Two strictly correlated electrons in a dot of 13 squares

In the continuous plane, the density ρ is constant on unit squares, listed with their lowest corners: A (1,0) 0.1, B (2,0) 0.05, C (0,1) 0.4, D (1,1) 0.15, E (2,1) 0.1, F (3,1) 0.05, G (0,2) 0.15, H (1,2) 0.15, J (2,2) 0.15, K (3,2) 0.1, L (0,3) 0.1, M (1,3) 0.15, P (2,3) 0.35. Pairs at distance d repel with w = 1/√(d² + 1). V is the least mean repulsion of any plan, a joint distribution of the 2 positions with density ρ.

Bounds on V are rounded outwards (lower ones down, upper ones up), and the constant κ is rounded up. Gaps come from the printed numbers.

With ∫rρ = (3.3, 4.6) and ∫r²ρ ≈ 20.03, the mean d² of a pair is at most about 2(20.03 − 32.05/2) = 8.01, which would need a fixed centre of mass. As w is falling and convex in d², V ≥ 0.333.

A plan on cell centres becomes a continuous one, with the same distances, when all particles slide together across their cells. This one gives V ≤ 0.373:
probability | cells | d² | repulsion, rounded
0.05 | AH | 4 | 0.4472
0.05 | AM | 9 | 0.3162
0.05 | BH | 5 | 0.4082
0.1 | CJ | 5 | 0.4082
0.3 | CP | 8 | 0.3333
0.1 | DM | 4 | 0.4472
0.05 | DP | 5 | 0.4082
0.1 | EL | 8 | 0.3333
0.05 | FH | 5 | 0.4082
0.05 | GJ | 4 | 0.4472
0.1 | GK | 9 | 0.3162

For a lower bound, take any plan and round each coordinate up or down at random, independently and without bias, to a mesh of spacing h. That adds a variance of h²/6 on average, so if w″ ≤ κ the repulsion rises by at most κh²/6 for each pair and axis, or κh²/3 in all. Here w″ peaks at d² = 1.5, and κ = 0.203 suffices. Whatever the plan, each cell's weight goes equally to its corners, giving node occupations m. So for any potential u on the nodes, the rounded plan costs at least the mesh bound, Σmu + min(repulsion − Σu), minimized over all their configurations. For h = 1, with an optimal u rounded:
y = 0, x = 1, 2, 3: m = 0.025, 0.0375, 0.0125; u = 0.02, 0.034, 0
y = 1, x = 0, 1, 2, 3, 4: m = 0.1, 0.1625, 0.1, 0.05, 0.0125; u = 0.051, 0.126, 0.141, 0.066, 0
y = 2, x = 0, 1, 2, 3, 4: m = 0.1375, 0.2125, 0.1375, 0.1, 0.0375; u = 0.094, 0.201, 0.248, 0.141, 0.034
y = 3, x = 0, 1, 2, 3, 4: m = 0.0625, 0.1375, 0.2, 0.15, 0.025; u = 0.08, 0.186, 0.201, 0.126, 0.02
y = 4, x = 0, 1, 2, 3: m = 0.025, 0.0625, 0.125, 0.0875; u = 0.005, 0.08, 0.094, 0.051
Rounded down, Σmu is 0.2613 and the minimum is 0.0802, with particles at (2, 2) and (0, 3).

Finer meshes, with upper bounds from sliding plans across cells of side h (the best of which stands for V in gap/V), give
h | nodes | mesh bound | κh²/3, rounded up | V ≥ | V ≤ | gap/V | time
1 | 22 | 0.341 | 0.068 | 0.273 | 0.373 | 28% | 0.01 s
1/2 | 69 | 0.3498 | 0.0170 | 0.3328 | 0.3588 | 7.4% | 0.01 s
1/3 | 142 | 0.3517 | 0.0076 | 0.3441 | 0.3553 | 3.2% | 0.03 s
1/4 | 241 | 0.3522 | 0.0043 | 0.3479 | 0.3545 | 1.9% | 0.07 s
1/6 | 517 | 0.35278 | 0.00188 | 0.35090 | 0.35376 | 0.81% | 0.3 s
1/8 | 897 | 0.35294 | 0.00106 | 0.35188 | 0.35350 | 0.46% | 1 s

Averages over the finest plan (uncertified):
one electron in | its partner's position | distance
A, around (1.5, 0.5) | (1.7, 3.2) | 2.7
B, around (2.5, 0.5) | (1.3, 2.9) | 2.7
C, around (0.5, 1.5) | (2.5, 3.1) | 2.7
D, around (1.5, 1.5) | (1.9, 3.8) | 2.6
E, around (2.5, 1.5) | (0.6, 3.2) | 2.6
F, around (3.5, 1.5) | (1.0, 2.6) | 2.7
G, around (0.5, 2.5) | (3.1, 2.0) | 2.7
H, around (1.5, 2.5) | (2.3, 1.4) | 2.6
J, around (2.5, 2.5) | (0.2, 1.9) | 2.5
K, around (3.5, 2.5) | (0.8, 2.2) | 2.8
L, around (0.5, 3.5) | (2.2, 1.7) | 2.5
M, around (1.5, 3.5) | (1.8, 0.9) | 2.7
P, around (2.5, 3.5) | (0.8, 1.5) | 2.7